A Lovász matrix for the Majorana–Hubbard model on a triangle with three tails

The γᵢ are Hermitian, with γᵢγⱼ + γⱼγᵢ = 2δᵢⱼ, and act on 8 states, of both fermion parities. A string is a Hermitian product such as iγ₁γ₂, and squares to 1. Enclose the lowest eigenvalue E₀ of
  (a) H = −2iγ₁γ₂ − 2iγ₁γ₃ − 2iγ₁γ₄ − 2iγ₂γ₃ − 2iγ₂γ₅ − 2iγ₃γ₆ + 3γ₁γ₂γ₃γ₄
  (b) H = 3iγ₁γ₂ + 3iγ₁γ₃ − iγ₁γ₄ + 3iγ₂γ₃ − iγ₂γ₅ − iγ₃γ₆ − γ₁γ₂γ₃γ₄

Bounds are rounded outwards (lower ones down, upper ones up). Percentages come from the rounded numbers as printed.

(a) These terms anticommute:
  iγ₁γ₂ with iγ₁γ₃, iγ₁γ₄, iγ₂γ₃, iγ₂γ₅
  iγ₁γ₃ with iγ₁γ₄, iγ₂γ₃, iγ₃γ₆
  iγ₂γ₃ with iγ₂γ₅, iγ₃γ₆
  iγ₂γ₅ with γ₁γ₂γ₃γ₄
  iγ₃γ₆ with γ₁γ₂γ₃γ₄
On any set of mutually anticommuting strings P, Σ⟨P⟩² ≤ 1, because the operator Σ⟨P⟩P has the mean Σ⟨P⟩² and squares to that same number. These inequalities can be added with weights. The weighted sets
  7 × {iγ₁γ₂, iγ₁γ₃, iγ₁γ₄}
  4 × {iγ₁γ₂, iγ₂γ₃, iγ₂γ₅}
  5 × {iγ₂γ₅, γ₁γ₂γ₃γ₄}
  4 × {iγ₁γ₃, iγ₂γ₃, iγ₃γ₆}
  5 × {iγ₃γ₆, γ₁γ₂γ₃γ₄}
add up to 11⟨iγ₁γ₂⟩² + 11⟨iγ₁γ₃⟩² + 7⟨iγ₁γ₄⟩² + 8⟨iγ₂γ₃⟩² + 9⟨iγ₂γ₅⟩² + 9⟨iγ₃γ₆⟩² + 10⟨γ₁γ₂γ₃γ₄⟩² ≤ 25. By Cauchy–Schwarz, with each squared coupling divided by its coefficient in that sum,
  ⟨H⟩² ≤ 25·(4/11 + 4/11 + 4/7 + 4/8 + 4/9 + 4/9 + 9/10) = 62155/693,
so E₀ ≥ −9.4705.

The strings iγ₁γ₂, iγ₂γ₅, γ₁γ₂γ₃γ₄, iγ₃γ₆, iγ₁γ₃ form an odd cycle in which only neighbours anticommute, so such sets need not be optimal. Write H = Σ hₖPₖ, in the order of H's terms. For a real symmetric N ⪰ 0, the operator Σ NₖₗPₖPₗ is a sum of squares, and the entries of anticommuting pairs drop out of it. With Nₖₗ = −3hₖhₗ for commuting pairs, take N =
  [12, 6, 12, 6, 1, −12, 18]
  [6, 12, 11, 6, −12, 2, 18]
  [12, 11, 33, −12, −12, −12, 18]
  [6, 6, −12, 26, 2, 2, 18]
  [1, −12, −12, 2, 22, −12, −9]
  [−12, 2, −12, 2, −12, 21, −9]
  [18, 18, 18, 18, −9, −9, 39]
It is positive semidefinite, since
  xᵀNx = (1/12)(12x₁ + 6x₂ + 12x₃ + 6x₄ + x₅ − 12x₆ + 18x₇)² + (1/21)(5x₂ + 21x₃ − 18x₄ − 13x₅)² + (3/16)(6x₂ + 6x₄ − 7x₅ + 6x₆ + 8x₇)² + (1/144)(10x₂ + 10x₄ − 25x₅ + 18x₆)² + (1/126)(−5x₂ + 4x₄ − x₅)² + (1/6)(x₂ + x₅)² + (1/6)x₅².
All cross terms cancel in 3H² + Σ NₖₗPₖPₗ = 3·33 + 165. So H² ≤ 88 and E₀ ≥ −2√22 ≥ −9.3809.

For an upper bound, start from the state with iγ₁γ₄ = iγ₂γ₅ = iγ₃γ₆ = 1. With c = cos θ and s = sin θ, U = exp(iθG/2) has U†PU = cP + i·sPG if P anticommutes with G. Apply U in turn for
  G = iγ₂γ₆, c₁ = 3/5, s₁ = 4/5
  G = iγ₃γ₄, c₂ = 12/13, s₂ = −5/13
  G = iγ₂γ₄, c₃ = 12/13, s₃ = −5/13
Only products of the fixed strings have nonzero means in the starting state, so ⟨iγ₁γ₂⟩ = −c₂s₃ = 60/169, ⟨iγ₁γ₃⟩ = −s₂ = 5/13, ⟨iγ₁γ₄⟩ = c₂c₃ = 144/169, ⟨iγ₂γ₃⟩ = s₁c₂c₃ = 576/845, ⟨iγ₂γ₅⟩ = c₁c₃ = 36/65, ⟨iγ₃γ₆⟩ = c₁c₂ = 36/65, ⟨γ₁γ₂γ₃γ₄⟩ = −s₁ = −4/5. This gives ⟨H⟩ = −2·(60/169) − 2·(5/13) − 2·(144/169) − 2·(576/845) − 2·(36/65) − 2·(36/65) + 3·(−4/5) = −7742/845 ≤ −9.1621.

Hence −9.3809 ≤ E₀ ≤ −9.1621, a gap of 2.4% of the trial energy's depth below the spectrum's mean (at 0). Numerically (uncertified) E₀ ≈ −9.1753, so the lower bound has 94% of the slack.

(b) The weighted sets
  4 × {iγ₁γ₂, iγ₁γ₃, iγ₂γ₃}
  3 × {iγ₁γ₂, iγ₁γ₃, iγ₁γ₄}
  2 × {iγ₁γ₂, iγ₂γ₃, iγ₂γ₅}
  1 × {iγ₂γ₅, γ₁γ₂γ₃γ₄}
  2 × {iγ₁γ₃, iγ₂γ₃, iγ₃γ₆}
  1 × {iγ₃γ₆, γ₁γ₂γ₃γ₄}
add up to 9⟨iγ₁γ₂⟩² + 9⟨iγ₁γ₃⟩² + 3⟨iγ₁γ₄⟩² + 8⟨iγ₂γ₃⟩² + 3⟨iγ₂γ₅⟩² + 3⟨iγ₃γ₆⟩² + 2⟨γ₁γ₂γ₃γ₄⟩² ≤ 13. By Cauchy–Schwarz,
  ⟨H⟩² ≤ 13·(9/9 + 9/9 + 1/3 + 9/8 + 1/3 + 1/3 + 1/2) = 481/8,
so E₀ ≥ −7.7541.

With Nₖₗ = −2hₖhₗ for commuting pairs, take N =
  [7, 1, −2, 3, 0, 6, 6]
  [1, 7, −2, 3, 6, −1, 6]
  [−2, −2, 8, 6, −2, −2, −2]
  [3, 3, 6, 11, 2, 1, 6]
  [0, 6, −2, 2, 6, −2, 4]
  [6, −1, −2, 1, −2, 6, 4]
  [6, 6, −2, 6, 4, 4, 10]
It is positive semidefinite, since
  xᵀNx = (2/3)(3x₂ − x₃ + x₄ + 3x₅ − x₆ + 2x₇)² + (x₁ + x₂ + x₄ + x₆ + 2x₇)² + (2/15)(6x₁ − x₃ + 4x₄ + 5x₆ + 5x₇)² + (x₁ − 2x₃ − 2x₄ + x₆)² + (1/5)(x₁ + 4x₃ + 4x₄)².
All cross terms cancel in 2H² + Σ NₖₗPₖPₗ = 2·31 + 55. So H² ≤ 117/2 and E₀ ≥ −3√26/2 ≥ −7.6486.

For an upper bound, start from the uniform mixture with iγ₂γ₃ = −1, iγ₁γ₄ = 1. Apply U in turn for
  G = iγ₁γ₂, c₁ = 4/5, s₁ = −3/5
  G = iγ₁γ₃, c₂ = 4/5, s₂ = 3/5
  G = γ₁γ₃γ₄γ₅, c₃ = 40/41, s₃ = −9/41
  G = γ₁γ₂γ₄γ₆, c₄ = 40/41, s₄ = 9/41
Then ⟨iγ₁γ₂⟩ = −c₁s₂c₃ = −96/205, ⟨iγ₁γ₃⟩ = s₁c₄ = −24/41, ⟨iγ₁γ₄⟩ = c₁c₂ = 16/25, ⟨iγ₂γ₃⟩ = −c₁c₂c₃c₄ = −1024/1681, ⟨iγ₂γ₅⟩ = −s₃c₄ = 360/1681, ⟨iγ₃γ₆⟩ = c₃s₄ = 360/1681, ⟨γ₁γ₂γ₃γ₄⟩ = c₃c₄ = 1600/1681. This gives ⟨H⟩ = 3·(−96/205) + 3·(−24/41) − 16/25 + 3·(−1024/1681) − 360/1681 − 360/1681 − 1600/1681 ≤ −7.0085.

Hence −7.6486 ≤ E₀ ≤ −7.0085, a gap of 9.1% of the trial energy's depth below the spectrum's mean (at 0). Numerically E₀ ≈ −7.2882, so the lower bound has 56% of the slack.